Concavity in a coupling for atoms coupled to cavities on a star with five arms

The bonds ⟨ij⟩ are 1–2, 1–3, 1–4, 1–5, 1–6. N bosonic excitations hop by −Σ t(bᵢ†bⱼ + bⱼ†bᵢ). On sites 2, 3, 4, 5 and 6 a two-level atom holds at most one, at energy δ, and elsewhere a cavity holds any number, at energy 0. Bound the lowest eigenvalue E(δ) over the whole range given, and at its midpoint the ground-state mean O of dH/dδ, which is the number of excited atoms.
  (a) N = 6; t = 1; −9 ≤ δ ≤ −7
  (b) N = 6; t = 1; −7 ≤ δ ≤ −1
  (c) N = 6; t = 1; −11 ≤ δ ≤ −5

Bounds are rounded outwards (lower ones down, upper ones up). Percentages come from the rounded numbers as printed.

(a) Use the symmetric wavefunction ψ of the N positions, labelled by the sites' occupations. A hop from a site with n bosons then carries a factor n. No off-diagonal element is positive, so by Perron–Frobenius some ground state is nonnegative and has every symmetry. Up to the site permutations (2 3 4 5 6) and (2 3), the amplitudes (with their weights) are ψ₁ on 600000 (1), ψ₂ on 510000 (30), ψ₃ on 411000 (300), ψ₄ on 311100 (1200), ψ₅ on 211110 (1800), ψ₆ on 111111 (720). The weight w counts the configurations that share an amplitude, times N!/Π nᵢ!. H is symmetric for the squared norm Σ wψ², and ⟨H⟩ = Σ wψ(Hψ)/Σ wψ². On the amplitudes, H acts as
  (Hψ)₁ = −30ψ₂
  (Hψ)₂ = −ψ₁ + δψ₂ − 20ψ₃
  (Hψ)₃ = −2ψ₂ + 2δψ₃ − 12ψ₄
  (Hψ)₄ = −3ψ₃ + 3δψ₄ − 6ψ₅
  (Hψ)₅ = −4ψ₄ + 4δψ₅ − 2ψ₆
  (Hψ)₆ = −5ψ₅ + 5δψ₆

For any positive ψ, the lowest level is a weighted average of the entry-by-entry ratios Hψ/ψ, as the overlap of ψ with that nonnegative ground state shows. So the least ratio is a lower bound (Barta). Barta's bound at the two ends:
  at δ = −9, ψ = (2, 2, 3, 5, 13, 56) gives Hψ = (−60, −80, −118, −222, −600, −2585) and E ≥ −2585/56 ≥ −46.17
  at δ = −7, ψ = (3, 3, 4, 7, 16, 54) gives Hψ = (−90, −104, −146, −255, −584, −1970) and E ≥ −73/2 = −36.5
A minimum of linear functions is concave, so in between E lies above the chord through these bounds: E ≥ −2.655 + 4.835δ.

The trial state (0, 0, 1, 1, 3, 12) gives
  E ≤ [−3600 − 25200 − 151200 − 129600 + (600 + 3600 + 64800 + 518400)δ]/(300 + 1200 + 16200 + 103680) = (−309600 + 587400δ)/121380,
so −41.335 ≤ E(−8) ≤ −41.26. The midpoint's ground state is a trial state at both ends, so E(midpoint ± s) ≤ E(midpoint) ± sO. Thus (−36.5 + 41.26) ≤ O ≤ (−41.26 + 46.17), or 4.760 ≤ O ≤ 4.910. Numerically (uncertified) E(−8) ≈ −41.287 and O ≈ 4.830, so the range is 3.1% of |O|.

(b) Now
  (Hψ)₁ = −30ψ₂
  (Hψ)₂ = −ψ₁ + δψ₂ − 20ψ₃
  (Hψ)₃ = −2ψ₂ + 2δψ₃ − 12ψ₄
  (Hψ)₄ = −3ψ₃ + 3δψ₄ − 6ψ₅
  (Hψ)₅ = −4ψ₄ + 4δψ₅ − 2ψ₆
  (Hψ)₆ = −5ψ₅ + 5δψ₆

Barta's bound at the two ends:
  at δ = −7, ψ = (3, 3, 4, 7, 16, 54) gives Hψ = (−90, −104, −146, −255, −584, −1970) and E ≥ −73/2 = −36.5
  at δ = −1, ψ = (53, 22, 10, 5, 3, 2) gives Hψ = (−660, −275, −124, −63, −36, −25) and E ≥ −63/5 = −12.6
The chord gives E ≥ −8.619 + 3.983δ, with its left end kept and its slope rounded down.

The trial state (9, 7, 6, 6, 8, 15) gives
  E ≤ [−1890 − 27090 − 154800 − 475200 − 777600 − 432000 + (1470 + 21600 + 129600 + 460800 + 810000)δ]/(81 + 1470 + 10800 + 43200 + 115200 + 162000) = (−1868580 + 1423470δ)/332751,
so −24.551 ≤ E(−4) ≤ −22.72. The ends then give (−12.6 + 22.72)/3 ≤ O ≤ (−22.72 + 36.5)/3, or 3.373 ≤ O ≤ 4.594. Numerically E(−4) ≈ −22.729 and O ≈ 4.257, so the range is 29% of |O|.

(c) Now
  (Hψ)₁ = −30ψ₂
  (Hψ)₂ = −ψ₁ + δψ₂ − 20ψ₃
  (Hψ)₃ = −2ψ₂ + 2δψ₃ − 12ψ₄
  (Hψ)₄ = −3ψ₃ + 3δψ₄ − 6ψ₅
  (Hψ)₅ = −4ψ₄ + 4δψ₅ − 2ψ₆
  (Hψ)₆ = −5ψ₅ + 5δψ₆

Barta's bound at the two ends:
  at δ = −11, ψ = (1, 1, 2, 3, 10, 53) gives Hψ = (−30, −52, −82, −165, −558, −2965) and E ≥ −2965/53 ≥ −55.95
  at δ = −5, ψ = (12, 10, 10, 12, 19, 44) gives Hψ = (−300, −262, −264, −324, −516, −1195) and E ≥ −1195/44 ≥ −27.16
The chord gives E ≥ −3.172 + 4.798δ, with its left end kept and its slope rounded down.

The trial state (0, 0, 1, 1, 3, 12) gives
  E ≤ [−3600 − 25200 − 151200 − 129600 + (600 + 3600 + 64800 + 518400)δ]/(300 + 1200 + 16200 + 103680) = (−309600 + 587400δ)/121380,
so −41.556 ≤ E(−8) ≤ −41.26. The ends then give (−27.16 + 41.26)/3 ≤ O ≤ (−41.26 + 55.95)/3, or 4.700 ≤ O ≤ 4.897. Numerically E(−8) ≈ −41.287 and O ≈ 4.830, so the range is 4.1% of |O|.